Which rows of the Q and G conditions a lower bound can do without

Example 1: disilane with its Si1–Si2 bond stretched to 2.95 Å, in 6-31G

Disilane (H₆Si₂, SMILES [SiH3][SiH3], with its heavy atoms numbered from the left), with its Si1–Si2 bond stretched from 2.31 to 2.95 Å. Its nuclei are fixed at these points, in Å:
Si1 0 1.475 0
Si2 0 −1.475 0
H3 0.677 2.036 −1.173
H4 −1.354 2.036 0
H5 0.677 2.036 1.173
H6 −0.677 −2.036 −1.173
H7 −0.677 −2.036 1.173
H8 1.354 −2.036 0
We keep 14 electrons in 28 localized RHF/6-31G orbitals, and freeze 20 core electrons. Filled in Hartree–Fock: 1 = σ(Si1–Si2), 2 = σ(Si1–H3), 3 = σ(Si1–H4), 4 = σ(Si1–H5), 5 = σ(Si2–H6), 6 = σ(Si2–H7), 7 = σ(Si2–H8). Empty: 8 = σ*(Si1–Si2), 9 = σ*(Si1–H3), 10 = σ*(Si1–H4), 11 = σ*(Si1–H5), 12 = σ*(Si2–H6), 13 = σ*(Si2–H7), 14 = σ*(Si2–H8). Outer (empty, and beyond the valence shells): 15–18 = s, px, py, pz on Si1; 19–22 = s, px, py, pz on Si2; 23 = s on H3; 24 = s on H4; 25 = s on H5; 26 = s on H6; 27 = s on H7; 28 = s on H8.

H is the Hamiltonian in these orbitals, defined by its integrals rounded to doubles, and E₀ is its lowest singlet energy, in this finite basis and not the continuum. Energies are in millihartree, measured from the Hartree–Fock energy, rounded to −581.17502 hartree. Hartree–Fock means the solution that our iterations reach, which need not be the lowest. Bounds are proved, rounding errors included, and other numbers are only computed. The bounds are rounded outwards, and the windows between them come from the printed numbers, as do percentages. A solve can stop short of its optimum, usually by under 0.1 millihartree, so two solves of the same program can differ slightly.

A lower bound L comes from a semidefinite program that writes H − L as a sum of squares, plus terms that vanish at this electron number and spin. The P, Q and G conditions supply the squares O†O in which O is a sum of terms a_p a_q (P), of terms a†_p a†_q (Q), or of terms a†_p a_q and a constant (G). The dual program minimizes the energy over one- and two-electron density matrices that give the vanishing terms a zero mean and no allowed square a negative one. No real state need have these relaxed density matrices. A square's mean is a quadratic form in its coefficients, so each condition says that this form's matrix has no negative eigenvalue. To write it, we normal-order the terms with respect to Hartree–Fock, and count distinct products of spin-orbital operators as orthonormal.

An upper bound comes from a trial state, for which we try two or more choices of orbitals and starting point, suggested by a rough solve of a larger program that also has squares of cubic operators, and keep the most promising. Apart from the bound, we compute the state's second-order perturbation correction, from a random sample of its terms if there are too many to sum.

A selected-CI trial state of about 1 million determinants in localized orbitals gives E₀ ≤ −161.2, and second-order perturbation theory would lower its energy by 0.74. P, Q and G give E₀ ≥ −210.4, so the window between the bounds is 49.2 wide.

Each of P, Q and G splits into blocks by the spin of O, with a row for each of its orthonormal two-operator terms. The table describes an optimal certificate. A block's weight is the sum of its squared coefficients, its rank counts the orthogonal squares that weigh over 1 millihartree, and its slack is the mean of its squares in the trial state. A spin multiplet of squares counts once in the rank, and in full in the weight.
block | rows | rank | weight | slack
singlet P | 406 | 213 | 16000 | 6.3
triplet P | 378 | 167 | 22000 | 5.7
singlet Q | 406 | 16 | 1400 | 3.8
triplet Q | 378 | 1 | 3.3 | 0.0
singlet G | 784 | 133 | 17000 | 23.6
triplet G | 784 | 81 | 14000 | 9.6

We now remove rows from Q and G, to make the program smaller. We sort the orbitals into classes: c = 1, 8 (most correlated, with an occupation in the trial state more than 0.06 from Hartree–Fock's); f = 2–7 (other filled); e = 9–28 (other empty). The rows c†e of G are the terms a†_p a_q with p in c and q in e, the rows c†e† of Q are the terms a†_p a†_q, and ∗ is any orbital. Each round tries several removals, solves each roughly to find its loss, and keeps the one that loses least per row. We then solve that one accurately, so its bound can differ a little from what the loss suggests. Before solving, we find the rows' weight in the present certificate, and their deletion cost: the mean that the squares would have at the relaxed density matrices, where they now vanish, if we just deleted those terms.

A round's candidates are all such sets of rows, each within one block, that hold over 3.5% of the rows left in Q and G, counting as one any that would remove the same pairs of orbitals from the same block. With P, Q and G alone, we pass over any candidate that has 30% or more of the weight that Q and G began with. If we have more than eight to choose from, we try the four with the lowest value of (deletion cost + 0.01 × weight + 0.3)/rows^1.5, and four others at random. We leave out of the tables any whose solve doesn't converge. We stop after 11 rounds, or sooner if our losses reach half the window of P, Q and G, or if a round has fewer than four removals to compare.

Round 1, with 2352 rows of Q and G. We try 8 of the 26 candidates.
removal | rows | weight | deletion cost
(a) f†∗† from singlet Q | 153 | 1300 | 23.4
(b) e†e† from singlet Q | 210 | 22 | 21.3
(c) f†∗† from triplet Q | 147 | 3.3 | 0.00
(d) e†e† from triplet Q | 190 | 0.0 | 0.00
(e) e†∗† from triplet Q | 350 | 1.4 | 0.01
(f) ∗†∗† from triplet Q | 378 | 3.3 | 0.00
(g) e†f from singlet G | 120 | 65 | 64.2
(h) f†e from triplet G | 120 | 8500 | 40.1
Losses (here and below, from the unrounded bounds), smallest first: (f) 0.00, (c) 0.00, (d) 0.00, (e) 0.00, (a) 6.7, (b) 6.9, (h) 10.8, (g) 165.
We remove (f), which leaves E₀ ≥ −210.4, a window of 49.2.

Round 2, with 1974 rows of Q and G. We try 8 of the 21 candidates.
removal | rows | weight | deletion cost
(a) f†e† from singlet Q | 120 | 31 | 0.24
(b) e†∗† from singlet Q | 370 | 59 | 24.8
(c) ∗†∗† from singlet Q | 406 | 1400 | 0.00
(d) f†e from singlet G | 120 | 8300 | 63.5
(e) e†f from singlet G | 120 | 65 | 64.3
(f) e†e from singlet G | 400 | 4600 | 42.7
(g) f†e from triplet G | 120 | 8700 | 40.4
(h) e†e from triplet G | 400 | 3300 | 2.5
Losses, smallest first: (a) 0.60, (h) 4.9, (b) 7.0, (c) 7.3, (g) 10.8, (e) 165, (d) 253, (f) 2700.
We remove (a), which leaves E₀ ≥ −211.0, a window of 49.8.

Round 3, with 1854 rows of Q and G. We try 8 of the 19 candidates.
removal | rows | weight | deletion cost
(a) e†e† from singlet Q | 210 | 21 | 20.3
(b) e†∗† from singlet Q | 250 | 28 | 23.1
(c) ∗†∗† from singlet Q | 286 | 1200 | 0.00
(d) f†e from singlet G | 120 | 8400 | 65.4
(e) e†e from singlet G | 400 | 4700 | 44.5
(f) e†e from triplet G | 400 | 3400 | 2.5
(g) e†∗ from triplet G | 560 | 3400 | 42.5
(h) ∗†f from triplet G | 168 | 880 | 45.1
Losses, smallest first: (f) 5.1, (a) 6.3, (b) 6.4, (c) 6.7, (h) 27.4, (g) 29.7, (d) 266, (e) 2720.
We remove (f), which leaves E₀ ≥ −216.1, a window of 54.9.

Round 4, with 1454 rows of Q and G. We try 8 of the 23 candidates.
removal | rows | weight | deletion cost
(a) e†e† from singlet Q | 210 | 24 | 23.8
(b) e†∗† from singlet Q | 250 | 33 | 27.0
(c) ∗†∗† from singlet Q | 286 | 1400 | 0.00
(d) f†e from singlet G | 120 | 9000 | 70.5
(e) e†e from singlet G | 400 | 4100 | 32.3
(f) e†∗ from singlet G | 560 | 4300 | 118
(g) c†∗ from triplet G | 56 | 920 | 5.7
(h) ∗†f from triplet G | 168 | 960 | 49.3
Losses, smallest first: (a) 8.9, (b) 9.1, (c) 9.6, (g) 11.2, (h) 40.1, (d) 296, (e) 3030, (f) 3280.
We remove (c), which leaves E₀ ≥ −225.7, a window of 64.5.

Round 5, with 1168 rows of Q and G. We try 8 of the 19 candidates.
removal | rows | weight | deletion cost
(a) e†e from singlet G | 400 | 4600 | 42.8
(b) e†∗ from singlet G | 560 | 4800 | 138
(c) ∗†f from singlet G | 168 | 2500 | 137
(d) c†∗ from triplet G | 56 | 1000 | 8.0
(e) e†f from triplet G | 120 | 61 | 59.3
(f) e†∗ from triplet G | 160 | 76 | 63.2
(g) ∗†c from triplet G | 56 | 350 | 6.7
(h) ∗†f from triplet G | 168 | 460 | 64.4
Losses, smallest first: (g) 12.9, (d) 15.1, (e) 43.8, (f) 45.4, (h) 48.5, (c) 3120, (a) 3210, (b) 3490.
We remove (g), which leaves E₀ ≥ −238.6, a window of 77.4.

In all, removing 53% of the rows of Q and G has taken the window from 49.2 to 77.4.

Example 2: disilane with its H3–Si1–Si2–H6 dihedral at 150°, in 6-31G

The definitions and methods carry over from above, with every symbol now referring to this example.

Disilane (H₆Si₂, SMILES [SiH3][SiH3], with its heavy atoms numbered from the left), turned about its Si1–Si2 bond so that the dihedral H3–Si1–Si2–H6 is 150° (from 60°). Its nuclei are fixed at these points, in Å:
Si1 0 1.153 0
Si2 0 −1.153 0
H3 −1.308 1.714 −0.35
H4 0.35 1.714 1.308
H5 0.958 1.714 −0.958
H6 1.308 −1.714 −0.35
H7 −0.958 −1.714 −0.958
H8 −0.35 −1.714 1.308
We keep 14 electrons in 28 localized RHF/6-31G orbitals, and freeze 20 core electrons. Filled in Hartree–Fock: 1 = σ(Si1–Si2), 2 = σ(Si1–H3), 3 = σ(Si1–H4), 4 = σ(Si1–H5), 5 = σ(Si2–H6), 6 = σ(Si2–H7), 7 = σ(Si2–H8). Empty: 8 = σ*(Si1–Si2), 9 = σ*(Si1–H3), 10 = σ*(Si1–H4), 11 = σ*(Si1–H5), 12 = σ*(Si2–H6), 13 = σ*(Si2–H7), 14 = σ*(Si2–H8). Outer (empty, and beyond the valence shells): 15–18 = s, px, py, pz on Si1; 19–22 = s, px, py, pz on Si2; 23 = s on H3; 24 = s on H4; 25 = s on H5; 26 = s on H6; 27 = s on H7; 28 = s on H8.

Energies are in millihartree, measured from the Hartree–Fock energy, rounded to −581.21111 hartree.

The T2′ condition supplies (C + u)†(C + u) + (C + v)(C + v)†, whose three-body parts cancel. Here C is a sum of cubic terms a†_p a_q a_r, and u and v are sums of single annihilators. We use the doublet part of T2′, in which C has spin ½ and is a sum of terms E_pq a_r, where E_pq = a†_p↑ a_q↑ + a†_p↓ a_q↓.

A selected-CI trial state of about 1 million determinants in localized orbitals gives E₀ ≤ −152.3, and second-order perturbation theory would lower its energy by 0.97. P, Q and G give E₀ ≥ −202.8, so the window between the bounds is 50.5 wide.

We also impose T2′ on the 1372 index triples pqr with both annihilators occupied in the mean field, and keep it throughout this search. Then E₀ ≥ −177.7, a window of 25.4.

The table describes an optimal certificate, apart from its T2′ squares. With T2′, the ranks can depend on how many squares our solver starts with, and need not be what the optimum requires.
block | rows | rank | weight | slack
singlet P | 406 | 217 | 12000 | 2.8
triplet P | 378 | 178 | 16000 | 1.4
singlet Q | 406 | 7 | 780 | 0.9
triplet Q | 378 | 0 | under 1 | 0.0
singlet G | 784 | 127 | 13000 | 11.7
triplet G | 784 | 83 | 7900 | 2.7

We now remove rows from Q and G, to make the program smaller. We sort the orbitals into classes: f = 1–7 (filled); e = 8–14 (empty valence); o = 15–28 (outer). The rows f†o of G are the terms a†_p a_q with p in f and q in o, the rows f†o† of Q are the terms a†_p a†_q, and ∗ is any orbital.

Round 1, with 2352 rows of Q and G. We try 8 of the 38 candidates.
removal | rows | weight | deletion cost
(a) f†∗† from singlet Q | 175 | 760 | 11.9
(b) f†o† from triplet Q | 98 | 0.0 | 0.00
(c) f†∗† from triplet Q | 168 | 0.0 | 0.00
(d) e†∗† from triplet Q | 168 | 0.0 | 0.00
(e) o†∗† from triplet Q | 287 | 0.0 | 0.00
(f) ∗†∗† from triplet Q | 378 | 0.0 | 0.00
(g) ∗†∗ from singlet G | 784 | 13000 | 0.21
(h) o†o from triplet G | 196 | 660 | 0.54
Losses (here and below, from the unrounded bounds), smallest first: (f) 0.00, (b) 0.00, (c) 0.00, (d) 0.00, (e) 0.00, (h) 0.50, (a) 3.5, (g) 1890.
We remove (f), which leaves E₀ ≥ −177.7, a window of 25.4.

Round 2, with 1974 rows of Q and G. We try 8 of the 31 candidates.
removal | rows | weight | deletion cost
(a) f†o† from singlet Q | 98 | 3.3 | 0.08
(b) e†o† from singlet Q | 98 | 0.5 | 0.47
(c) o†o† from singlet Q | 105 | 1.2 | 1.2
(d) o†∗† from singlet Q | 301 | 5.0 | 1.8
(e) ∗†∗† from singlet Q | 406 | 780 | 0.00
(f) o†f from triplet G | 98 | 4.7 | 4.6
(g) ∗†e from triplet G | 196 | 890 | 7.6
(h) ∗†∗ from triplet G | 784 | 7900 | 0.00
Losses, smallest first: (a) 0.10, (b) 0.47, (f) 0.69, (c) 1.1, (d) 1.5, (e) 3.5, (g) 3.5, (h) 4.7.
We remove (a), which leaves E₀ ≥ −177.8, a window of 25.5.

Round 3, with 1876 rows of Q and G. We try 8 of the 30 candidates.
removal | rows | weight | deletion cost
(a) e†o† from singlet Q | 98 | 0.5 | 0.47
(b) o†o† from singlet Q | 105 | 1.2 | 1.2
(c) o†∗† from singlet Q | 203 | 1.7 | 1.7
(d) ∗†∗† from singlet Q | 308 | 760 | 0.00
(e) e†∗ from singlet G | 196 | 2300 | 69.1
(f) o†e from singlet G | 98 | 130 | 2.3
(g) o†o from singlet G | 196 | 1600 | 4.8
(h) ∗†o from triplet G | 392 | 6600 | 7.1
Losses, smallest first: (a) 0.47, (b) 1.1, (c) 1.4, (h) 3.0, (d) 3.4, (f) 9.0, (g) 140, (e) 1590.
We remove (a), which leaves E₀ ≥ −178.3, a window of 26.0.

Round 4, with 1778 rows of Q and G. We try 8 of the 28 candidates.
removal | rows | weight | deletion cost
(a) e†∗† from singlet Q | 77 | 32 | 9.0
(b) o†o† from singlet Q | 105 | 1.0 | 1.0
(c) ∗†∗† from singlet Q | 210 | 630 | 0.00
(d) o†e from singlet G | 98 | 130 | 2.3
(e) o†o from singlet G | 196 | 1600 | 4.9
(f) o†e from triplet G | 98 | 50 | 0.83
(g) o†∗ from triplet G | 392 | 750 | 5.4
(h) ∗†f from triplet G | 196 | 350 | 13.2
Losses, smallest first: (f) 0.34, (b) 0.91, (g) 1.8, (h) 2.8, (a) 2.9, (c) 2.9, (d) 9.0, (e) 140.
We remove (f), which leaves E₀ ≥ −178.6, a window of 26.3.

Round 5, with 1680 rows of Q and G. We try 8 of the 27 candidates.
removal | rows | weight | deletion cost
(a) o†o† from singlet Q | 105 | 1.1 | 1.1
(b) ∗†∗† from singlet Q | 210 | 640 | 0.00
(c) f†o from singlet G | 98 | 4700 | 11.8
(d) e†o from singlet G | 98 | 1000 | 1.7
(e) o†f from singlet G | 98 | 13 | 12.9
(f) o†o from triplet G | 196 | 390 | 0.36
(g) o†∗ from triplet G | 294 | 390 | 4.6
(h) ∗†o from triplet G | 392 | 5700 | 6.1
Losses, smallest first: (f) 0.51, (a) 0.94, (g) 1.4, (h) 2.9, (b) 3.0, (e) 13.7, (d) 15.2, (c) 54.7.
We remove (f), which leaves E₀ ≥ −179.2, a window of 26.9.

Round 6, with 1484 rows of Q and G. We try 8 of the 25 candidates.
removal | rows | weight | deletion cost
(a) o†o† from singlet Q | 105 | 1.1 | 1.1
(b) ∗†∗† from singlet Q | 210 | 630 | 0.00
(c) f†o from singlet G | 98 | 4700 | 11.9
(d) o†e from singlet G | 98 | 140 | 2.5
(e) o†∗ from singlet G | 392 | 1600 | 20.5
(f) ∗†e from singlet G | 196 | 3600 | 64.1
(g) f†∗ from triplet G | 196 | 5300 | 11.9
(h) o†f from triplet G | 98 | 4.4 | 4.3
Losses, smallest first: (h) 0.92, (a) 0.95, (b) 3.1, (g) 3.7, (d) 9.6, (c) 55.7, (e) 496, (f) 1600.
We remove (a), which leaves E₀ ≥ −180.1, a window of 27.8.

Round 7, with 1379 rows of Q and G. We try 8 of the 33 candidates.
removal | rows | weight | deletion cost
(a) f†e† from singlet Q | 49 | 16 | 0.20
(b) ∗†∗† from singlet Q | 105 | 420 | 0.00
(c) f†e from singlet G | 49 | 2300 | 38.0
(d) e†e from singlet G | 49 | 1300 | 34.7
(e) o†e from singlet G | 98 | 140 | 2.5
(f) o†∗ from singlet G | 392 | 1600 | 21.5
(g) e†f from triplet G | 49 | 7.5 | 7.3
(h) ∗†o from triplet G | 196 | 4900 | 5.7
Losses, smallest first: (a) 0.26, (g) 1.2, (b) 2.2, (h) 2.6, (e) 9.5, (c) 136, (f) 514, (d) 1430.
We remove (a), which leaves E₀ ≥ −180.4, a window of 28.1.

Round 8, with 1330 rows of Q and G. We try 8 of the 30 candidates.
removal | rows | weight | deletion cost
(a) f†f from singlet G | 49 | 2200 | 40.1
(b) f†∗ from singlet G | 196 | 9400 | 96.1
(c) o†e from singlet G | 98 | 140 | 2.5
(d) o†∗ from singlet G | 392 | 1600 | 21.5
(e) ∗†∗ from singlet G | 784 | 13000 | 0.20
(f) e†o from triplet G | 98 | 440 | 0.54
(g) o†f from triplet G | 98 | 4.9 | 4.7
(h) ∗†∗ from triplet G | 490 | 6000 | 0.00
Losses, smallest first: (f) 0.58, (g) 1.1, (h) 5.1, (c) 9.4, (d) 516, (a) 892, (b) 1300, (e) 2070.
We remove (f), which leaves E₀ ≥ −180.9, a window of 28.6.

Round 9, with 1232 rows of Q and G. We try 8 of the 28 candidates.
removal | rows | weight | deletion cost
(a) e†e from singlet G | 49 | 1300 | 35.4
(b) e†o from singlet G | 98 | 1000 | 1.9
(c) o†e from singlet G | 98 | 140 | 2.6
(d) o†∗ from singlet G | 392 | 1600 | 21.6
(e) ∗†o from singlet G | 392 | 7400 | 18.9
(f) ∗†∗ from singlet G | 784 | 13000 | 0.23
(g) o†f from triplet G | 98 | 4.9 | 4.7
(h) ∗†f from triplet G | 196 | 110 | 13.5
Losses, smallest first: (g) 1.2, (h) 3.3, (c) 9.9, (b) 16.8, (d) 543, (e) 603, (a) 1590, (f) 2220.
We remove (g), which leaves E₀ ≥ −182.2, a window of 29.9.

Round 10, with 1134 rows of Q and G. We try 8 of the 27 candidates.
removal | rows | weight | deletion cost
(a) f†o from singlet G | 98 | 3000 | 8.9
(b) o†f from singlet G | 98 | 11 | 11.2
(c) o†e from singlet G | 98 | 140 | 2.8
(d) o†∗ from singlet G | 392 | 1400 | 18.9
(e) ∗†f from singlet G | 196 | 2200 | 85.2
(f) ∗†∗ from singlet G | 784 | 11000 | 0.14
(g) e†f from triplet G | 49 | 4.7 | 4.6
(h) ∗†∗ from triplet G | 294 | 1600 | 0.00
Losses, smallest first: (g) 1.1, (h) 3.3, (c) 10.4, (b) 14.1, (a) 60.1, (d) 546, (e) 1010, (f) 2230.
We remove (h), which leaves E₀ ≥ −185.5, a window of 33.2.

Round 11, with 840 rows of Q and G. We try 8 of the 17 candidates.
removal | rows | weight | deletion cost
(a) ∗†∗† from singlet Q | 56 | 580 | 0.00
(b) f†f from singlet G | 49 | 2000 | 25.0
(c) e†o from singlet G | 98 | 1100 | 2.0
(d) e†∗ from singlet G | 196 | 2300 | 66.4
(e) o†e from singlet G | 98 | 160 | 3.3
(f) o†o from singlet G | 196 | 1300 | 5.0
(g) o†∗ from singlet G | 392 | 1500 | 19.2
(h) ∗†∗ from singlet G | 784 | 11000 | 0.10
Losses, smallest first: (a) 4.2, (e) 11.7, (c) 18.6, (f) 613, (g) 852, (b) 1650, (d) 2220, (h) 2630.
We remove (a), which leaves E₀ ≥ −189.7, a window of 37.4.

In all, removing 67% of the rows of Q and G has taken the window from 25.4 to 37.4.

Example 3: disilane with its Si1–Si2 bond stretched to 2.60 Å, in 6-31G

The definitions and methods carry over from above, with every symbol now referring to this example.

Disilane (H₆Si₂, SMILES [SiH3][SiH3], with its heavy atoms numbered from the left), with its Si1–Si2 bond stretched from 2.31 to 2.60 Å. Its nuclei are fixed at these points, in Å:
Si1 0 1.3 0
Si2 0 −1.3 0
H3 0.677 1.861 −1.173
H4 −1.354 1.861 0
H5 0.677 1.861 1.173
H6 −0.677 −1.861 −1.173
H7 −0.677 −1.861 1.173
H8 1.354 −1.861 0
We keep 14 electrons in 28 localized RHF/6-31G orbitals, and freeze 20 core electrons. Filled in Hartree–Fock: 1 = σ(Si1–Si2), 2 = σ(Si1–H3), 3 = σ(Si1–H4), 4 = σ(Si1–H5), 5 = σ(Si2–H6), 6 = σ(Si2–H7), 7 = σ(Si2–H8). Empty: 8 = σ*(Si1–Si2), 9 = σ*(Si1–H3), 10 = σ*(Si1–H4), 11 = σ*(Si1–H5), 12 = σ*(Si2–H6), 13 = σ*(Si2–H7), 14 = σ*(Si2–H8). Outer (empty, and beyond the valence shells): 15–18 = s, px, py, pz on Si1; 19–22 = s, px, py, pz on Si2; 23 = s on H3; 24 = s on H4; 25 = s on H5; 26 = s on H6; 27 = s on H7; 28 = s on H8.

Energies are in millihartree, measured from the Hartree–Fock energy, rounded to −581.20360 hartree.

A selected-CI trial state of about 500,000 determinants in localized orbitals gives E₀ ≤ −155.3, and second-order perturbation theory would lower its energy by 1.1. P, Q and G give E₀ ≥ −205.4, so the window between the bounds is 50.1 wide.

The table describes an optimal certificate.
block | rows | rank | weight | slack
singlet P | 406 | 217 | 16000 | 6.1
triplet P | 378 | 163 | 22000 | 6.3
singlet Q | 406 | 14 | 1400 | 4.0
triplet Q | 378 | 0 | under 1 | 0.0
singlet G | 784 | 146 | 17000 | 24.4
triplet G | 784 | 86 | 14000 | 9.2

We now remove rows from Q and G, to make the program smaller. We sort the orbitals into classes: b = 2–7 (filled bonds to H); B = 9–14 (empty antibonds to H); f = 1 (other filled); e = 8, 15–28 (other empty). The rows b†e of G are the terms a†_p a_q with p in b and q in e, the rows b†e† of Q are the terms a†_p a†_q, and ∗ is any orbital.

With P, Q and G alone, we pass over any candidate that has 30% or more of the weight that Q and G began with.

Round 1, with 2352 rows of Q and G. We try 8 of the 38 candidates.
removal | rows | weight | deletion cost
(a) B†e† from singlet Q | 90 | 3.4 | 3.3
(b) ∗†∗† from singlet Q | 406 | 1400 | 0.00
(c) b†∗† from triplet Q | 147 | 0.0 | 0.00
(d) B†∗† from triplet Q | 147 | 0.0 | 0.00
(e) e†∗† from triplet Q | 300 | 0.0 | 0.00
(f) ∗†∗† from triplet Q | 378 | 0.0 | 0.00
(g) b†e from singlet G | 90 | 6100 | 18.2
(h) e†∗ from triplet G | 420 | 1500 | 13.7
Losses (here and below, from the unrounded bounds), smallest first: (f) 0.00, (c) 0.00, (d) 0.00, (e) 0.00, (a) 3.7, (b) 7.4, (h) 14.2, (g) 116.
We remove (f), which leaves E₀ ≥ −205.4, a window of 50.1.

Round 2, with 1974 rows of Q and G. We try 8 of the 31 candidates.
removal | rows | weight | deletion cost
(a) b†e† from singlet Q | 90 | 4.7 | 0.08
(b) e†e† from singlet Q | 120 | 4.7 | 4.6
(c) e†∗† from singlet Q | 315 | 16 | 8.0
(d) ∗†∗† from singlet Q | 406 | 1400 | 0.00
(e) b†e from singlet G | 90 | 6100 | 18.2
(f) B†∗ from singlet G | 168 | 2900 | 94.5
(g) e†B from triplet G | 90 | 87 | 1.3
(h) e†∗ from triplet G | 420 | 1400 | 13.8
Losses, smallest first: (a) 0.13, (g) 0.75, (b) 4.3, (c) 6.3, (d) 7.5, (h) 14.2, (e) 117, (f) 2000.
We remove (a), which leaves E₀ ≥ −205.5, a window of 50.2.

Round 3, with 1884 rows of Q and G. We try 8 of the 29 candidates.
removal | rows | weight | deletion cost
(a) e†∗† from singlet Q | 225 | 12 | 7.8
(b) ∗†∗† from singlet Q | 316 | 1400 | 0.00
(c) B†∗ from singlet G | 168 | 2900 | 95.2
(d) e†B from singlet G | 90 | 220 | 3.0
(e) b†∗ from triplet G | 168 | 9700 | 41.1
(f) e†B from triplet G | 90 | 87 | 1.3
(g) e†∗ from triplet G | 420 | 1400 | 13.9
(h) ∗†B from triplet G | 168 | 2500 | 34.8
Losses, smallest first: (f) 0.76, (a) 6.2, (b) 7.3, (d) 10.0, (g) 14.4, (h) 21.5, (e) 26.1, (c) 2010.
We remove (f), which leaves E₀ ≥ −206.3, a window of 51.0.

Round 4, with 1794 rows of Q and G. We try 8 of the 29 candidates.
removal | rows | weight | deletion cost
(a) e†e† from singlet Q | 120 | 4.9 | 4.8
(b) e†∗† from singlet Q | 225 | 12 | 8.4
(c) ∗†∗† from singlet Q | 316 | 1400 | 0.00
(d) B†e from singlet G | 90 | 1500 | 3.8
(e) e†e from singlet G | 225 | 2100 | 8.1
(f) e†b from triplet G | 90 | 9.9 | 9.6
(g) e†e from triplet G | 225 | 900 | 1.1
(h) e†∗ from triplet G | 330 | 910 | 13.4
Losses, smallest first: (g) 1.7, (f) 4.3, (a) 4.6, (b) 7.1, (c) 8.2, (d) 13.7, (h) 13.7, (e) 492.
We remove (g), which leaves E₀ ≥ −208.0, a window of 52.7.

Round 5, with 1569 rows of Q and G. We try 8 of the 28 candidates.
removal | rows | weight | deletion cost
(a) B†e† from singlet Q | 90 | 3.6 | 3.4
(b) e†e† from singlet Q | 120 | 5.0 | 4.9
(c) e†∗† from singlet Q | 225 | 13 | 8.5
(d) ∗†∗† from singlet Q | 316 | 1400 | 0.00
(e) b†e from singlet G | 90 | 6500 | 19.2
(f) e†e from singlet G | 225 | 1900 | 8.0
(g) b†e from triplet G | 90 | 8200 | 9.6
(h) e†b from triplet G | 90 | 11 | 10.2
Losses, smallest first: (a) 4.1, (b) 5.2, (c) 7.4, (h) 8.0, (d) 8.5, (g) 11.3, (e) 131, (f) 816.
We remove (d), which leaves E₀ ≥ −216.5, a window of 61.2.

Round 6, with 1253 rows of Q and G. We try 8 of the 22 candidates.
removal | rows | weight | deletion cost
(a) b†e from singlet G | 90 | 7300 | 21.6
(b) B†∗ from singlet G | 168 | 3400 | 115
(c) e†B from singlet G | 90 | 300 | 4.3
(d) e†e from singlet G | 225 | 2100 | 9.5
(e) e†∗ from singlet G | 420 | 2500 | 57.0
(f) ∗†b from singlet G | 168 | 2500 | 142
(g) B†e from triplet G | 90 | 640 | 0.97
(h) ∗†B from triplet G | 78 | 3400 | 46.0
Losses, smallest first: (g) 1.6, (c) 12.6, (h) 42.8, (a) 139, (d) 964, (e) 1300, (b) 2160, (f) 2820.
We remove (g), which leaves E₀ ≥ −218.1, a window of 62.8.

Round 7, with 1163 rows of Q and G. We try 8 of the 21 candidates.
removal | rows | weight | deletion cost
(a) e†B from singlet G | 90 | 290 | 4.1
(b) e†e from singlet G | 225 | 2100 | 9.6
(c) e†∗ from singlet G | 420 | 2500 | 57.2
(d) b†e from triplet G | 90 | 8000 | 11.5
(e) B†∗ from triplet G | 78 | 590 | 44.9
(f) e†b from triplet G | 90 | 13 | 12.6
(g) e†∗ from triplet G | 105 | 18 | 17.1
(h) ∗†B from triplet G | 78 | 3100 | 46.0
Losses, smallest first: (a) 12.6, (f) 12.7, (g) 16.9, (d) 17.2, (e) 41.1, (h) 42.8, (b) 992, (c) 1330.
We remove (a), which leaves E₀ ≥ −230.8, a window of 75.5.

In all, removing 54% of the rows of Q and G has taken the window from 50.1 to 75.5.